Squares of differential operators for a quartic dispersion

(a) On the line, with p = −i d/dx, let H = p⁴ + 2px²p + x⁴ − x². Enclose E₀, the infimum of ⟨H⟩.
(b) As in (a), with H = p⁴ + 2px²p + x⁴ − 3x².
(c) As in (a), with H = p⁴ + 2px²p + x⁴ − 4x².

Bounds are rounded outwards (lower ones down, upper ones up). Gaps and percentages come from the rounded numbers as printed.

(a) H is real, so take ψ real. Products are reduced by parts: ∫fψψ′ = −½∫f′ψ², ∫fψ′ψ″ = −½∫f′ψ′² and ∫fψψ″ = ∫(½f″ψ² − fψ′²).

The squares
  ‖ψ″ − x²ψ + ψ‖² = ⟨p⁴ + 2px²p − 2p² + x⁴ − 2x² − 1⟩
  2‖ψ′ + (7/10)xψ‖² = ⟨2p² + (49/50)x² − 7/5⟩
  (1/50)‖xψ‖² = ⟨(1/50)x²⟩
add up to ⟨H − 12/5⟩, so E₀ ≥ 12/5 = 2.4.

The state e^(−7x²/16) has ⟨p⁴⟩ = 147/256, ⟨px²p⟩ = 3/4, ⟨x⁴⟩ = 48/49 and ⟨x²⟩ = 4/7, so E₀ ≤ 147/256 + 3/2 + 48/49 − 4/7 = 31139/12544 < 2.4824.

So 2.4000 ≤ E₀ ≤ 2.4824, a gap of 4.8% of the height above the least value of H's Weyl symbol (1.73). Numerically (uncertified) E₀ ≈ 2.47726. On the same scale the lower bound misses it by 4.5%, and the upper by 0.30%.

(b) The squares
  ‖ψ″ − x²ψ + (5/3)ψ‖² = ⟨p⁴ + 2px²p − (10/3)p² + x⁴ − (10/3)x² + 7/9⟩
  (10/3)‖ψ′ + (3/10)xψ‖² = ⟨(10/3)p² + (3/10)x² − 1⟩
  (1/30)‖xψ‖² = ⟨(1/30)x²⟩
add up to ⟨H − 2/9⟩, so E₀ ≥ 2/9 > 0.222.

Mixing xψ′ into the squares does better:
  ‖ψ″ + x²ψ + 2xψ′ + (2/3)ψ‖² = ⟨p⁴ + 2px²p − (10/3)p² + x⁴ − (14/3)x² + 10/9⟩
  (10/3)‖ψ′ + (7/10)xψ‖² = ⟨(10/3)p² + (49/30)x² − 7/3⟩
  (1/30)‖xψ‖² = ⟨(1/30)x²⟩
These add up to ⟨H − 11/9⟩, so E₀ ≥ 11/9 > 1.222.

The state e^(−x²/3) has ⟨p⁴⟩ = 1/3, ⟨px²p⟩ = 3/4, ⟨x⁴⟩ = 27/16 and ⟨x²⟩ = 3/4, so E₀ ≤ 1/3 + 3/2 + 27/16 − 9/4 = 61/48 < 1.271.

So 1.222 ≤ E₀ ≤ 1.271, a gap of 2.0% of the height above the least value of H's Weyl symbol (2.50). Numerically (uncertified) E₀ ≈ 1.2480. On the same scale the lower bounds 0.222 and 1.222 miss it by 41% and 1.0%, and the upper by 0.92%.

(c) The squares
  ‖ψ″ − x²ψ + (13/6)ψ‖² = ⟨p⁴ + 2px²p − (13/3)p² + x⁴ − (13/3)x² + 97/36⟩
  (13/3)‖ψ′ + (7/26)xψ‖² = ⟨(13/3)p² + (49/156)x² − 7/6⟩
  (1/52)‖xψ‖² = ⟨(1/52)x²⟩
add up to ⟨H + 55/36⟩, so E₀ ≥ −55/36 > −1.528.

Mixing xψ′ into the squares does better:
  ‖ψ″ + x²ψ + 2xψ′ + (2/5)ψ‖² = ⟨p⁴ + 2px²p − (14/5)p² + x⁴ − (26/5)x² + 34/25⟩
  (14/5)‖ψ′ + (9/14)xψ‖² = ⟨(14/5)p² + (81/70)x² − 9/5⟩
  (3/70)‖xψ‖² = ⟨(3/70)x²⟩
These add up to ⟨H − 11/25⟩, so E₀ ≥ 11/25 = 0.44.

The state e^(−x²/3) has ⟨p⁴⟩ = 1/3, ⟨px²p⟩ = 3/4, ⟨x⁴⟩ = 27/16 and ⟨x²⟩ = 3/4, so E₀ ≤ 1/3 + 3/2 + 27/16 − 3 = 25/48 < 0.521.

So 0.440 ≤ E₀ ≤ 0.521, a gap of 2.3% of the height above the least value of H's Weyl symbol (3.49). Numerically (uncertified) E₀ ≈ 0.4922. On the same scale the lower bounds −1.528 and 0.440 miss it by 58% and 1.5%, and the upper by 0.83%.